Confining the equilibrium size of ¹T₂ in two electrons on four charges 3/4 (regular tetrahedron)

Two electrons move in the continuum around fixed point charges: X(1), X(2), X(3) and X(4) form a regular tetrahedron of edge R. In atomic units Ĥ = h₁ + h₂ + 1/r₁₂ + C/R, with h = −∇²/2 − (3/4)/r_X(1) − (3/4)/r_X(2) − (3/4)/r_X(3) − (3/4)/r_X(4). Here C/R is the centres' exact repulsion, so C is 6·(9/16)/1 = 3.375. The point group is Td, with X(1) at (0.35, 0.35, 0.35)R, X(2) at (−0.35, −0.35, 0.35)R, X(3) at (0.35, −0.35, −0.35)R and X(4) at (−0.35, 0.35, −0.35)R. E(R) is the lowest level in ¹T₂ (transforming like z). Where is its minimum, with the shape held fixed?

Bounds are rounded outwards (lower ones down, upper ones up), and each chord's constant term comes from its rounded slope. Gaps and percentages come from the printed numbers, and the gaps are rounded up.

At each size, h is replaced by certified lower bounds on its levels, and 1/r₁₂ by the smaller (Q r₁₂ Q)⁻¹ on a set Q of orbital pairs. That is Bazley's lower bound on E, and it also gives a ρ below the next level. A normalized ψ of K correlated Gaussians gives the upper bound λ, with residual r = (Ĥ − λ)ψ. For a shift c that makes Ĥ + c positive, (Ĥ − E)(Ĥ − ρ)/(Ĥ + c) ≥ 0. This weighted form of Temple's inequality puts E within the gap μ(ρ + c)/(ρ − λ) of λ, for a certified μ ≥ ⟨r|(Ĥ + c)⁻¹|r⟩, rounded up far enough to cover the rounding of λ. An uncertified scan with a small basis locates the well and guides the choice of sizes. At R = 5.75, where ρ = −0.426 and c = 2.004:

K | λ | weighted gap
8 | −0.5869 | 0.00255·1.578/0.1609 ≤ 0.0251
16 | −0.58795 | 0.000557·1.578/0.16195 ≤ 0.00543
32 | −0.588150 | 8.45×10⁻⁵·1.578/0.162150 ≤ 0.000823
64 | −0.5881810 | 9.63×10⁻⁶·1.578/0.1621810 ≤ 0.0000937
128 | −0.5881843 | 1.29×10⁻⁶·1.578/0.1621843 ≤ 0.0000126

The well's lowest upper bound is U = −0.5881843, at R = 5.75. Other sizes, each with its own c, can do with fewer Gaussians where they lie well above that:

R | Bazley | ρ | K | λ | weighted gap | best lower bound L | seconds
2 | −0.3897 | −0.158 | 8 | −0.372 | 0.0103·2.615/0.214 ≤ 0.126 | −0.3897 | 14
3.7 | −0.5704 | −0.400 | 32 | −0.56484 | 0.000200·1.578/0.16484 ≤ 0.00192 | −0.56676 | 17
4.7 | −0.5888 | −0.425 | 64 | −0.584059 | 1.74×10⁻⁵·1.527/0.159059 ≤ 0.000168 | −0.584227 | 23
5.2 | −0.5910 | −0.426 | 128 | −0.5872421 | 1.77×10⁻⁶·1.555/0.1612421 ≤ 0.0000171 | −0.5872592 | 60
5.47 | −0.5909 | −0.425 | 128 | −0.5879609 | 1.51×10⁻⁶·1.568/0.1629609 ≤ 0.0000146 | −0.5879755 | 61
5.6 | −0.5911 | −0.426 | 128 | −0.5881220 | 1.75×10⁻⁶·1.582/0.1621220 ≤ 0.0000171 | −0.5881391 | 60
5.66 | −0.5912 | −0.425 | 128 | −0.5881617 | 1.51×10⁻⁶·1.569/0.1631617 ≤ 0.0000146 | −0.5881763 | 70
5.75 | −0.5913 | −0.426 | 128 | −0.5881843 | 1.29×10⁻⁶·1.578/0.1621843 ≤ 0.0000126 | −0.5881969 | 75
5.85 | −0.5909 | −0.425 | 128 | −0.5881615 | 1.21×10⁻⁶·1.589/0.1631615 ≤ 0.0000118 | −0.5881733 | 61
5.92 | −0.5909 | −0.423 | 128 | −0.5881183 | 1.32×10⁻⁶·1.597/0.1651183 ≤ 0.0000128 | −0.5881311 | 57
6.07 | −0.5906 | −0.422 | 128 | −0.5879592 | 1.12×10⁻⁶·1.612/0.1659592 ≤ 0.0000109 | −0.5879701 | 55
6.4 | −0.5895 | −0.419 | 64 | −0.5873491 | 8.20×10⁻⁶·1.624/0.1683491 ≤ 0.0000792 | −0.5874283 | 20
7 | −0.5877 | −0.414 | 64 | −0.5856838 | 5.35×10⁻⁶·1.674/0.1716838 ≤ 0.0000522 | −0.5857360 | 21
8.1 | −0.5833 | −0.405 | 32 | −0.582097 | 3.21×10⁻⁵·1.749/0.177097 ≤ 0.000318 | −0.582415 | 11
10 | −0.5784 | −0.412 | 16 | −0.57709 | 9.92×10⁻⁵·1.821/0.16509 ≤ 0.00110 | −0.57819 | 11
12.5 | −0.5742 | −0.408 | 8 | −0.57316 | 0.000441·1.892/0.16516 ≤ 0.00506 | −0.5742 | 11
16 | −0.5712 | −0.398 | 8 | −0.57046 | 0.000389·1.962/0.17246 ≤ 0.00443 | −0.5712 | 10
21 | −0.5691 | −0.419 | 8 | −0.56840 | 0.000376·1.991/0.14940 ≤ 0.00502 | −0.5691 | 14

Scaling lengths by R turns R²Ĥ into a kinetic energy plus R times a fixed potential, so R²E is concave and lies above its chords. Between sizes a and b, R²(E − U) is therefore at least its own chord less |U|(R − a)(b − R). Give each size with L > U the reach w = R√((L − U)/|U|), rounded down. By Cauchy–Schwarz, E stays above U between two sizes whose reaches add up to more than the step between them:

R | L − U | w | w + next w, against the step
2 | 0.1984843 | 1.16 | 1.866 > 1.7
3.7 | 0.0214243 | 0.706 | 1.091 > 1
4.7 | 0.0039573 | 0.385 | 0.591 > 0.5
5.2 | 0.0009251 | 0.206 | 0.309 > 0.27
5.47 | 0.0002088 | 0.103 | 0.152 > 0.13
5.6 | 0.0000452 | 0.049 | 0.0698 > 0.06
5.66 | 0.0000080 | 0.0208 | —
5.75 | −0.0000126 | no reach | —
5.85 | 0.0000110 | 0.0252 | 0.0815 > 0.07
5.92 | 0.0000532 | 0.0563 | 0.1713 > 0.15
6.07 | 0.0002142 | 0.115 | 0.344 > 0.33
6.4 | 0.0007560 | 0.229 | 0.68 > 0.6
7 | 0.0024483 | 0.451 | 1.253 > 1.1
8.1 | 0.0057693 | 0.802 | 2.102 > 1.9
10 | 0.0099943 | 1.3 | 3.22 > 2.5
12.5 | 0.0139843 | 1.92 | 4.63 > 3.5
16 | 0.0169843 | 2.71 | 6.49 > 5
21 | 0.0190843 | 3.78 | —

For small R, uniting the centres and dropping the electrons' repulsion (1s², charge 3) gives E ≥ −9 + 3.375/R, which is at least 2.25 up to R = 0.3. Its reach there is 0.658, and 1.818 > 1.7 joins it to R = 2. Over R ≤ 21, then, E is lowest between R = 5.66 and 5.85 (±1.7%), which proves a local minimum. The chords there, rounded down to R²E ≥ 19.1850309 − 6.7186593R and 19.7390336 − 6.8150076R, keep E above −0.588225 and −0.588230, so that minimum is in [−0.588230, −0.5881843]. Reaching R = 21 from there costs at least 0.0190843. The minimum is between 0.0256843 and 0.025730 below separated centres with one 1s electron on a charge 3/4 and one 1s electron on another charge 3/4 (−9/32 − 9/32 = −0.5625), a depth known to ±0.089%. Other ways of breaking up, or of changing shape, may lie lower. Bazley's bounds alone first exceed U at R = 3.7 and 7, going outwards.